Charge transfer with three strictly correlated electrons on 10 sites of a simple cubic lattice

A finite lattice model has three electrons, at most one per site. The sites are A (0,1,0), B (0,2,0), C (0,0,1), D (0,1,1), E (3,0,0), F (4,0,0), G (5,0,0), H (3,1,0), J (2,0,1), K (3,0,1). The Coulomb pair energy 60/r is rounded to w = 60, 42, 35, 30, 27, 24, 20, 19, 18, 17, 16, 15, 14, 13, 12, 12, 11 at squared distances r² = 1, 2, 3, 4, 5, 6, 9, 10, 11, 13, 14, 17, 18, 20, 26, 27, 29. For 0 ≤ x ≤ 0.5 the mean occupations are ρ = A 0.2, B 0.4, C 0.4, D x, E 0.5 − x, F 0.3, G 0.4, H 0.1 + x, J 0.2, K 0.5 − x. A plan is a mixture of configurations (lists of occupied sites) with these means, and V(x) is the least mean repulsion of any plan.

The pair energies are
   B  C  D  E  F  G  H  J  K
A 60 42 60 19 15 12 20 24 18
B    27 42 17 13 11 19 20 16
C       60 19 15 12 18 30 20
D          18 14 12 19 27 19
E             60 30 60 42 60
F                60 42 27 42
G                   27 19 27
H                      35 42
J                         60

Lower bounds. For a potential u on the sites, let c be the least of repulsion minus summed u over the 120 configurations. Averaging over a plan gives V(x) ≥ c + Σ u_i ρ_i(x), a line of slope u_D + u_H − u_E − u_K. Each u below is optimal at the stated x, and a configuration that attains c is in brackets.
1. At x = 0, u = (6, 2, 6, 5, 37, 18, 0, 23, 22, 33) has c = 61 − 43 = 18 (AEG) and Σuρ = 51.5 − 42x, so V ≥ 69.5 − 42x.
2. At x = 0.5, u = (36, 20, 24, 38, 19, 11, 0, 20, 19, 19) has c = 80 − 80 = 0 (ACH) and Σuρ = 52.9 + 20x, so V ≥ 52.9 + 20x.
3. Lines 1 and 2 cross at x ≈ 0.27, where u = (10, 4, 9, 10, 25, 17, 0, 23, 14, 22) has c = 66 − 41 = 25 (AFJ) and Σuρ = 40.9 − 14x, so V ≥ 65.9 − 14x.
4. Lines 1 and 3 cross at x ≈ 0.13, where u = (6, 2, 6, 5, 27, 18, 0, 23, 12, 23) has c = 61 − 33 = 28 (AEG) and Σuρ = 39.5 − 22x, so V ≥ 67.5 − 22x.
5. Lines 2 and 3 cross at x ≈ 0.38, where u = (13, 7, 12, 13, 22, 14, 0, 23, 17, 22) has c = 66 − 44 = 22 (AFJ) and Σuρ = 42.1 − 8x, so V ≥ 64.1 − 8x.
6. Lines 3 and 4 cross at x = 0.2, where u = (9, 3, 9, 9, 26, 18, 0, 23, 14, 23) has c = 66 − 41 = 25 (AFJ) and Σuρ = 41.6 − 17x, so V ≥ 66.6 − 17x.
7. Lines 4 and 6 cross at x = 0.18, where u = (7, 3, 7, 7, 26, 18, 0, 23, 12, 23) has c = 75 − 48 = 27 (AFK) and Σuρ = 40 − 19x, so V ≥ 67 − 19x.

Upper bounds. At both ends, and wherever the highest line changes, a plan attains it:
x = 0: 0.3 CEG + 0.2 BEJ + 0.2 BFK + 0.1 AFK + 0.1 AGK + 0.1 CHK costs 0.3·61 + 0.2·79 + 0.2·71 + 0.1·75 + 0.1·57 + 0.1·80 = 69.5.
Lines 1 and 4, x = 2/20 = 0.1: 0.2 BFJ + 0.2 CHK + 0.1 AEG + 0.1 AGK + 0.1 BCE + 0.1 BFK + 0.1 CEG + 0.1 DEG costs 0.2·60 + 0.2·80 + 0.1·61 + 0.1·57 + 0.1·63 + 0.1·71 + 0.1·61 + 0.1·60 = 65.3.
Lines 4 and 7, x = 0.5/3 = 1/6: 0.2 BFJ + 1/6 BCE + 1/6 DEG + 2/15 CGH + 0.1 AGK + 0.1 CHK + 1/15 AFK + 1/30 AHK + 1/30 BFK costs 0.2·60 + (1/6)·63 + (1/6)·60 + (2/15)·57 + 0.1·57 + 0.1·80 + (1/15)·75 + (1/30)·80 + (1/30)·71 = 383/6.
Lines 7 and 6, x = 0.4/2 = 0.2: 0.2 BFJ + 0.2 DEG + 0.1 AGK + 0.1 AHK + 0.1 BCE + 0.1 BCF + 0.1 CGH + 0.1 CHK costs 0.2·60 + 0.2·60 + 0.1·57 + 0.1·80 + 0.1·63 + 0.1·55 + 0.1·57 + 0.1·80 = 63.2.
Lines 6 and 3, x = 0.7/3 = 7/30: 1/6 BFJ + 1/6 CGH + 2/15 BCE + 2/15 DEG + 0.1 AGK + 0.1 BCF + 0.1 DHK + 1/15 AHK + 1/30 AFJ costs (1/6)·60 + (1/6)·57 + (2/15)·63 + (2/15)·60 + 0.1·57 + 0.1·55 + 0.1·80 + (1/15)·80 + (1/30)·66 = 1879/30.
Lines 3 and 5, x = 1.8/6 = 0.3: 0.2 BCE + 0.2 DGH + 0.1 AFJ + 0.1 AGK + 0.1 BCF + 0.1 BFJ + 0.1 CGH + 0.1 DHK costs 0.2·63 + 0.2·58 + 0.1·66 + 0.1·57 + 0.1·55 + 0.1·60 + 0.1·57 + 0.1·80 = 61.7.
Lines 5 and 2, x = 11.2/28 = 0.4: 0.4 DGH + 0.2 AFJ + 0.1 BCE + 0.1 BCF + 0.1 BCH + 0.1 BCK costs 0.4·58 + 0.2·66 + 0.1·63 + 0.1·55 + 0.1·64 + 0.1·63 = 60.9.
x = 0.5: 0.3 DGH + 0.2 BCH + 0.1 ACH + 0.1 AGJ + 0.1 BCF + 0.1 BDF + 0.1 DFJ costs 0.3·58 + 0.2·64 + 0.1·80 + 0.1·55 + 0.1·55 + 0.1·69 + 0.1·68 = 62.9.
Mixing neighbouring plans attains it in between, so V is exact throughout. Its greatest sag below its end-to-end chord is 3.84, and relative to that the largest gap was 101% with 2 lines, 15% with 3, 13% with 4, 2.6% with 5 and 1.0% with 6.

At a kink two potentials are optimal, so their difference stops a combination of counts n from fluctuating:
x | slope | in every optimal plan
0.1 | −42 → −22 | n(EJK) = 1
1/6 | −22 → −19 | 2n(D) + n(ABC) − n(E) = 1
0.2 | −19 → −17 | n(ACDJ) = 1
7/30 | −17 → −14 | n(ABD) − n(EFK) = 0
0.3 | −14 → −8 | 2n(EF) + n(GHK) = 2
0.4 | −8 → 20 | 28n(D) + 26n(A) + 16n(B) + 15n(C) + 5n(J) + 3n(G) = 31, and also n(ABD) = 1
For any bias b between −8 and 20, V(x) − bx is least at x = 0.4.